Enclosing the natural occupation numbers of fluoroacetylene

Fluoroacetylene, HCCF, is linear, in the order H–C–C′–F along z. It has C–H = 1.07 Å, C–C′ = 1.20 Å and C′–F = 1.28 Å. Ĥ is the Coulomb Hamiltonian of 16 electrons (6 more are frozen) in 11 orbitals: 4σ² 5σ² 6σ² 1π⁴ 7σ² 2π⁴ of Hartree–Fock (RHF) in cc-pVDZ, and the lowest 3 of the 5 virtual combinations closest to the STO-3G space. Its rounded integrals define a finite-basis problem, not the continuum one. Energies are in mEh, with totals counted from E(RHF) = −175.656 Eh. The Fock levels are 4σ −1706 (83% on F), 5σ −1050 (46% on C′), 6σ −857 (70% on F), 1π −755 (88% on F), 7σ −717 (54% on C), 2π −414 (52% on C), 3π 339 (49% on C′) and 8σ 393 (48% on C′). Percentages are uncertified weights of orbitals on atoms and, below, of vectors in excitations i → a of the RHF determinant (only the largest are listed).

ψ is the lowest of 2377 ¹A₁ states (in C₂v), and n₁ ≥ … ≥ n₁₁ are the eigenvalues of its spin-summed one-electron density matrix. Given sharp floors L under its energy and β under the next level, bound them from the energies E and occupations of trial states φ: configuration interaction truncated by excitation rank. Bounds are rounded outwards. Widths are taken from the printed bounds; other table entries, intermediate steps and diagnostics use unrounded values.

As an exception, sums of occupations come from their rounded bounds. The margin (±) from Weyl's inequality is rounded up.

The second ¹A₁ level (97% 2π → 3π), rounded down, is β = 292. A verified Cholesky factorization of Ĥ − β plus a rank-one term proves that only ψ lies below it (this step needs the whole matrix, and is not timed below). A converged Temple bound gives L ≈ −102.489. By Eckart, the angle between φ and ψ has sin²θ ≤ (E − L)/(β − L). Half of any orbital's occupation is a probability, sin²α, and no measurement separates two states by more than their angle, so α moves by at most θ. By min–max this holds for each n_k.

CISD lies 6.2628 above L, so θ ≤ arcsin √(6.2628/394.489) ≈ 0.1264. Its n₉ = 0.0503 has α = 0.1592, so ψ's lies between 2 sin²(0.1592 − θ) and 2 sin²(0.1592 + θ), in [0.002, 0.159]. Its n₈ = 1.9516 has α = 1.4147, so ψ's lies between 2 sin²(1.4147 − θ) and 2 sin²(1.4147 + θ), in [1.844, 1.999]. Weyl's inequality with the trace distance gives only n₉ = 0.0503 ± 0.252, which does not even prove it positive. The last column divides by the uncertified true n₉ = 0.0604.
φ | dimension | ms to find φ | E − L | θ ≤ | true θ (uncertified) | n₈ of φ | of ψ | n₉ of φ | of ψ | width/n₉
RHF | 1 | <0.1 | 102 | 0.535 | 0.27 | 2 | [1.480, 2] | 0 | [0, 0.520] | 8.6
CISD | 97 | 0.6 | 6.26 | 0.127 | 0.054 | 1.9516 | [1.844, 1.999] | 0.0503 | [0.002, 0.159] | 2.6
CISDT | 449 | 10 | 4.75 | 0.110 | 0.047 | 1.9510 | [1.860, 1.996] | 0.0516 | [0.005, 0.144] | 2.3
CISDTQ | 1281 | 190 | 0.109 | 0.0167 | 0.0055 | 1.9426 | [1.930, 1.954] | 0.0601 | [0.049, 0.073] | 0.40
CISDTQ5 | 2049 | 860 | 0.0330 | 0.00915 | 0.0029 | 1.9425 | [1.936, 1.949] | 0.0603 | [0.054, 0.067] | 0.22

With CISDTQ5's θ ≤ 0.00915:
occupation | φ's natural orbital | in φ | α | in ψ
n₁ | 84% 4σ | 1.9999 | 1.5624 | [1.99938, 2]
n₂ | 90% 7σ | 1.9980 | 1.5395 | [1.9967, 1.9991]
n₃, n₄ | 98% 1π | 1.9969 | 1.5316 | [1.9953, 1.9982]
n₅ | 59% 6σ | 1.9912 | 1.5045 | [1.9886, 1.9935]
n₆ | 71% 5σ | 1.9878 | 1.4928 | [1.9848, 1.9906]
n₇, n₈ | 98% 2π | 1.9425 | 1.4003 | [1.936, 1.949]
n₉, n₁₀ | 100% 3π | 0.0603 | 0.1745 | [0.054, 0.067]
n₁₁ | 100% 8σ | 0.0236 | 0.1089 | [0.0198, 0.0278]

The weak occupations, from n₉ on, add up to [0.127, 0.162], while 16 less the others gives [0.122, 0.168]. Between 0.02 and 1.98, a common rule for choosing active orbitals, lie n₇ to n₁₀, and n₁₁ remains undecided. Lowering L by 0.1 would widen n₉ to [0.048, 0.074], by 1 to [0.030, 0.101] and by 10 to [0.0005, 0.2134].

Varying C–H, with new orbitals, CISDTQ5 gives:
C–H | E − L | β − L | θ ≤ | n₈ of φ | of ψ | n₉ of φ | of ψ
0.90 Å | 0.0404 | 391 | 0.0102 | 1.9425 (2π) | [1.935, 1.950] | 0.0611 (3π) | [0.054, 0.069]
1.07 Å | 0.0330 | 394 | 0.00915 | 1.9425 (2π) | [1.936, 1.949] | 0.0603 (3π) | [0.054, 0.067]
1.30 Å | 0.0350 | 398 | 0.00939 | 1.9424 (2π) | [1.935, 1.949] | 0.0591 (3π) | [0.052, 0.066]
1.40 Å | 0.0576 | 397 | 0.0121 | 1.9423 (2π) | [1.933, 1.951] | 0.0592 (3π) | [0.051, 0.068]
1.70 Å | 0.147 | 395 | 0.0193 | 1.9086 (7σ) | [1.891, 1.924] | 0.0964 (8σ) | [0.080, 0.114]